Lattice gas on the fcc lattice of corners and face centres, with V₁, V₁′, V₂, V₂″ and ε_B

The infinite fcc lattice of corners and face centres consists of the integer points (x, y, z) with no odd coordinate (type A) or two (type B), with metric R² = x² + y² + z². Each site has an occupation n = 0 or 1, and H = Σ V nᵢnⱼ, counting each pair once, with couplings labelled by symmetry class. A particle also costs ε_B on type B.

class | R² | example | pairs per site
1 | 2 | (0,0,0) to (1,1,0), A–B | 3
1′ | 2 | (1,1,0) to (1,0,1), B–B | 3
2 | 4 | (−1,1,0) to (1,1,0), B–B, ends share 2 class-1 neighbours | 3/2
2″ | 4 | (0,1,1) to (2,1,1), B–B, ends share no class-1 neighbours | 3/4

Bound the least energy per site E₀ at each density θ from 0 to 1/2, for (V₁, V₁′, V₂, V₂″, ε_B) = (5, 5, 2, 2, 3).

With spatial averages θ = ⟨n⟩ and P = ⟨nᵢnⱼ⟩, the energy per site is E = 3V₁P₁ + 3V₁′P₁′ + (3/2)V₂P₂ + (3/4)V₂″P₂″ + (3/4)ε_B θ_B. An inequality that holds in every state of a small cluster can be averaged over all the cluster's symmetry images. That makes it a linear constraint on these moments in any configuration, periodic or not. Below, a, b, c, … are the values on a cluster's sites, in order, and brackets give the classes of their pairs. Coexisting domains of two structures attain the chord between their points (θ, E). Kanamori's method proves a chord to be E₀ by writing E minus the chord as a sum of nonnegative terms. Overall θ = (θ_A + 3θ_B)/4.

For (5, 5, 2, 2, 3), E = (9/4)θ_B + 15P₁ + 15P₁′ + 3P₂ + (3/2)P₂″. A search of periodic cells suggests these structures, with moments (θ_A, θ_B, P₁, P₁′, P₂, P₂″):
I: the empty lattice; (0, 0, 0, 0, 0, 0); θ = 0, E = 0
II: particles on type A and vacancies on type B; (1, 0, 0, 0, 0, 0); θ = 1/4, E = 0
III: particles only at (0,0,0), (0,1,1), (0,0,2), with periods (2,2,0), (2,0,2), (0,2,2) (8-site cell, space group I4/mmm); (1, 1/6, 1/6, 0, 0, 0); θ = 3/8, E = 23/8
IV: particles only at (1,0,−1), (0,0,0), (2,0,0), (0,2,0), (2,2,0), (1,3,0), (0,1,1), (2,1,1), (1,−1,2), (0,0,2), (2,0,2), (0,2,2), (2,2,2), (1,2,3), with periods (4,0,0), (2,4,0), (2,0,4) (32-site cell, space group I4/mcm); (1, 1/4, 1/4, 0, 0, 1/6); θ = 7/16, E = 73/16
V: particles only at (0,0,0), (0,1,1), (0,0,2), (1,0,3), with periods (2,0,0), (0,2,0), (0,0,4) (8-site cell, space group P4₂/mmc); (1, 1/3, 1/3, 0, 1/6, 1/3); θ = 1/2, E = 27/4

Chord I–II is exact, as E = (9/4)θ_B + 15P₁ + 15P₁′ + 3P₂ + (3/2)P₂″ ≥ 0.
On the regular tetrahedron a (0,0,0), b (1,1,0), c (1,0,1), d (0,1,1) [types ABBB; ab, ac, ad in class 1; bc, bd, cd in 1′], the integer N = a+b+c+d has ⟨N⟩ = θ_A + 3θ_B and ⟨N²⟩ = θ_A + 3θ_B + 6P₁ + 6P₁′, so (N−1)(N−2) ≥ 0 gives L₁ = 1 − θ_A − 3θ_B + 3P₁ + 3P₁′ ≥ 0.
Chord II–III is exact, as E − (23θ − 23/4) = 5L₁ + (3/4)(1 − θ_A) + 3P₂ + (3/2)P₂″ ≥ 0.
On the right triangle a (0,0,0), b (−1,1,0), c (1,1,0) [types ABB; ab, ac in 1; bc in 2], (a+b+c−1)(a+b+c−2) ≥ 0 gives L₂ = 1 − θ_A − 2θ_B + 2P₁ + P₂ ≥ 0.
On the regular octahedron a (1,1,0), b (1,0,1), c (0,1,1), d (2,1,1), e (1,2,1), f (1,1,2) [types BBBBBB; ab, ac, ad, ae, bc, bd, bf, ce, cf, de, df, ef in 1′; af, be, cd in 2″], N = a+b+c+d+e+f has ⟨N⟩ = 6θ_B and ⟨N²⟩ = 6θ_B + 24P₁′ + 6P₂″, so (N−1)(N−2) ≥ 0 gives L₃ = 1 − 6θ_B + 12P₁′ + 3P₂″ ≥ 0.
Chord III–IV is exact, as E − (27θ − 29/4) = 3L₁ + 3L₂ + (1/2)L₃ + (3/4)(1 − θ_A) ≥ 0.
On a (1,0,−1), b (1,−1,0), c (0,0,0), d (1,1,0), e (1,0,1) [types BBABB; ac, bc, cd, ce in 1; ab, ad, be, de in 1′; ae, bd in 2], N = a+b+2c+d+e has ⟨N⟩ = 2θ_A + 4θ_B and ⟨N²⟩ = 4θ_A + 4θ_B + 16P₁ + 8P₁′ + 4P₂, so (N−3)(N−4) ≥ 0 gives L₄ = 6 − 5θ_A − 12θ_B + 8P₁ + 4P₁′ + 2P₂ ≥ 0.
Chord IV–V is exact, as E − (35θ − 43/4) = L₁ + (1/2)L₃ + (3/2)L₄ + (1/4)(1 − θ_A) ≥ 0.

So at chemical potential μ the ground state has θ = 1/4 for 0 < μ < 23, θ = 3/8 for 23 < μ < 27 and θ = 7/16 for 27 < μ < 35. A linear program at fixed θ also bounds E₀, starting from the range that the one-site moments leave each term alone (Fréchet's inequalities). The table gives its bound at the θ of II, III, IV and V as larger clusters are admitted, and the worst gap there, relative to the 1549/512 by which IV beats a random arrangement with the same θ, which has E = 3885/512.

θ | 1/4 | 3/8 | 7/16 | 1/2 | gap
each term alone (Fréchet) | 0 | 9/16 | 27/32 | 9/8 | 186%
plus L on ≤ 3 sites | 0 | 9/8 | 15/8 | 21/8 | 136%
plus L on ≤ 4 sites | 0 | 23/8 | 69/16 | 23/4 | 33%
plus L on ≤ 5 sites | 0 | 23/8 | 69/16 | 6 | 25%
plus L on ≤ 6 sites | 0 | 23/8 | 73/16 | 27/4 | 0

The searches whose results were kept took 0.04 s, with candidate clusters and inequalities already listed.